Completing the square for HeH₄⁵⁺ as a piece of the square lattice

Nuclei 1–5, of charges 1, 1, 2, 1, 1, are fixed in the xy plane at (0,0), (0,1), (1,1), (2,1) and (2,2), in units of 0.8. An electron in ℝ³, at distances r₁, …, r₅ from them, has H = −½Δ − 1/r₁ − 1/r₂ − 2/r₃ − 1/r₄ − 1/r₅ in atomic units. We bound its ground energy E from below by an inequality that holds point by point.

Bounds are rounded outwards (lower ones down, upper ones up). Gaps, and the percentages of them closed, come from the printed numbers.

For any real vector field F, ‖∇ψ + Fψ‖² ≥ 0 shows that E is at least the infimum of W = V + ½div F − ½|F|², V being H's potential. With unit vectors uᵢ pointing away from the nuclei, div uᵢ = 2/rᵢ. So F = u₁ + u₂ + 2u₃ + u₄ + u₅ cancels V exactly, but reaches |F| = 6 far away and proves only E ≥ −18.

The point group C₂h makes the sites within {1,5} and {2,4} equivalent. The distances are
site | to 1 | to 2 | to 3 | to 4 | to 5
1 | 0 | 0.8 | 1.13 | 1.79 | 2.26
2 | 0.8 | 0 | 0.8 | 1.6 | 1.79
3 | 1.13 | 0.8 | 0 | 0.8 | 1.13

Keep those cusps but let F = Σ fᵢuᵢ weaken with tᵢ = rᵢ/(rᵢ + 1). Then V + ½div F = Σ [(fᵢ − Zᵢ)/rᵢ + ½uᵢ·∇fᵢ], Zᵢ being the charges. Tuning the coefficients, and then searching among round ones nearby, gives
f₁ = 1 − 2t₁ − 4.5t₁² − 0.5t₁t₂ + t₁t₃ − 0.5t₁t₄ + 0.5t₁t₅,
f₂ = 1 − 3t₂ − 4.5t₂² + 3.5t₂t₃ + 0.5t₂t₅,
f₃ = 2 − 2t₃ + 1.5t₃² + 3.5t₃(t₁+t₅) + 5t₃(t₂+t₄),
and the others by symmetry. Far away every t is 1, so Σ fᵢ = 2×(−5) + 2×(−2.5) + 18.5 = 3.5 and W = −6.125. At some nearer points, in floating point, with W from the two rounded columns before it:
point | all tᵢ | all fᵢ | V + ½div F | ½F² | W
midway 1–2 | 0.29 0.29 0.47 0.62 0.67 | 0.16 0.34 5.11 −1.49 −2.23 | −4.622 | 1.190 | −5.812
midway 2–3 | 0.47 0.29 0.29 0.55 0.59 | −0.87 0.15 3.80 −1.30 −1.69 | −4.984 | 0.909 | −5.893
midway 1–3 | 0.36 0.36 0.36 0.56 0.63 | −0.23 −0.10 4.39 −1.27 −1.99 | −4.886 | 1.224 | −6.110
midway 1–4 | 0.47 0.47 0.29 0.47 0.59 | −0.90 −0.81 3.96 −0.84 −1.72 | −3.916 | 2.427 | −6.343
1 beyond 1, seen from the centroid | 0.50 0.62 0.68 0.73 0.77 | −0.93 −0.90 8.97 −1.69 −2.97 | −2.040 | 3.272 | −5.312
At a nucleus W stays finite, but can depend on the direction of approach: −5.18 ± 0.38 at 1, −5.37 ± 0.46 at 2 and −6.01 at 3. The lowest value that a search finds is −6.366, at the distances 1.2, 0.86, 0.32, 0.86, 1.2 from the nuclei. Points prove nothing between them, so interval arithmetic covers space, up to symmetry, with about 600000 boxes, and proves W ≥ −6.37 in all of them and beyond. Hence E ≥ −6.37.

W is concave in the coefficients, so tuning them is a convex problem. The proved floors below come from unrounded coefficients, tuned with a penalty on their size and a margin far away to spare boxes; the last column is the optimum without those, on sample points and uncertified. If ten million boxes give no proof, the penalty is raised, and the table counts only the last try. Gaps are measured from the top of −6.1431 ≤ E ≤ −6.1368, which 14 Sturmian shells give in 1.9 s.
terms in fᵢ | coefficients | E ≥ | gap/(−E) | boxes | time | optimum
tᵢ | 3 | −8.16 | 33% | 8000 | 0.4 s | −8.14
up to tᵢ² | 6 | −7.14 | 16% | 10000 | 0.2 s | −7.11
up to tᵢ⁴ | 12 | −6.88 | 12% | 300000 | 0.5 s | −6.62
up to tᵢ², tᵢtⱼ | 16 | −6.28 | 2.3% | 1000000 | 3.5 s | −6.26
up to tᵢ³, tᵢtⱼ | 19 | −6.205 | 1.1% | 2000000 | 7.4 s | −6.200
up to tᵢ⁴, tᵢtⱼ, tᵢ²tⱼ, tᵢtⱼ² | 42 | −6.173 | 0.59% | 4000000 | 11 s | −6.150

From the optimum −7.11, two more powers of tᵢ close 50% of the gap, and the products tᵢtⱼ instead close 87%. Leaving out one product and its symmetric partners lowers the optimum −6.26 to −6.31 for t₂t₃ (0.8 apart), but widens the fourth row's optimal gap by under a fifth for t₁t₂ (0.8 apart), t₁t₃ (1.13 apart), t₁t₄ (1.79 apart), t₁t₅ (2.26 apart) or t₂t₄ (1.6 apart).